Stark shift of singlet CBr₂ at 40 kV/cm

Treat singlet CBr₂ as a rigid rotor with principal axes a, b and c, ignoring nuclear spin. Its calculated dipole (B3LYP/def2-TZVPPD) is 1.06 D along the b axis. With no angular momentum about the field, a state is a function of the field's direction n = (x, y, z) in the frame (a, b, c). In GHz, with its rounded rotational constants, a coupling of 0.5034 per D·kV/cm and L = −i n×∇ on the unit sphere,

H = 38.73 L_x² + 1.313 L_y² + 1.27 L_z² − 21.3y.

Bound its lowest eigenvalue E, and how well 40 kV/cm orients the dipole. All claims are about this model, not about experiment.

Bounds, including derived ones and any figure marked "at least", are rounded outwards (lower ones down, upper ones up). Gaps and percentages come from the printed bounds.

The field term alone gives E ≥ −21.3. To use the kinetic energy, take Barta's bound E ≥ min Hψ/ψ with ψ = exp(k·n). The linear part of this local energy is (40k_y − 21.3)y, when k_x = k_z = 0, and the rest is −38.73(n×k)_x² − 1.313(n×k)_y² − 1.27(n×k)_z². Cancelling the linear part, with k ≈ (0, 0.532, 0), proves E ≥ −10.99. The better choice k = (0, 0.4, 0) has

Hψ/ψ ≈ −5.3y − 0.203x² − 6.197z².

Add 6.2(x² + y² + z² − 1), which is zero, and complete the squares:

5.997x² + 6.2(y − 0.4274)² + 0.0032z² − 7.333.

Done in exact fractions, this gives E ≥ −7.34.

From above, k = (0, 0.5, 0) has |⟨n⟩| = coth 2|k| − 1/(2|k|) = 0.31304, with |k| = 0.50000, and energy (0.31304/0.50000)(20·0.5² − 21.3·0.5). Hence E ≤ −3.53.

For a convergent ladder, keep the spherical harmonics up to J, and within the rest replace the field term by its minimum, −21.3. That lowers H and leaves only shell J + 1 coupled; higher shells lie above 1.27(J + 2)(J + 3) − 21.3. At J = 0 the coupled levels solve E = −21.3²/[3(18.70 − E)], the rest of shell 1 lies at −18.72 and 18.74, and the bound is the least of all these.

J | lower | Ritz (upper) | gap/|E| | time
0 | −19 | 0 | 505% | 5 ms
1 | −15 | −3 | 319% | 5 ms
2 | −6.8 | −3.7 | 82% | 5 ms
3 | −3.7674 | −3.7633 | 0.11% | 6 ms
4 | −3.764576 | −3.764526 | 0.0013% | 7 ms
5 | −3.7645630 | −3.7645621 | 2.4×10⁻⁵% | 10 ms
6 | −3.7645627 | −3.7645626 | 2.7×10⁻⁶% | 10 ms

So the exponentials miss E by 95% from below and 6.2% from above, and the ladder passes them at J = 2 and J = 2. Second-order perturbation theory, −(21.3²/40)/3 = −3.7808, is too low by at least 0.016. Harmonic libration about the field, with quanta 7.355 and 40.62, gives half their sum less 21.3, or 2.688, too high by at least 6.4.

E is concave in the field, and its slope against the relative field is −21.3⟨cos⟩, for the angle between dipole and field. At 39.6 and 40.4 kV/cm it is at least −3.69107 and −3.83872, against at most −3.76456 midway. So (−3.69107 + 3.76456)/0.01 ≤ 21.3⟨cos⟩ ≤ (−3.76456 + 3.83872)/0.01, and for singlet CBr₂ ⟨cos⟩ lies in [0.3450, 0.3482]. The next eigenvalue of this H, 2.583 above E without a field, lies in [0.3971211, 0.3971213] by the last row's matrices, which is 4.16168 to 4.16169 above it.

Gaps and ratios use the printed bounds unless stated. Intermediate decimals and uncertified values are each rounded from full precision, but the libration estimate uses the printed ones. The comparisons with E use the table's best bounds, which are tighter than the worked exponentials'.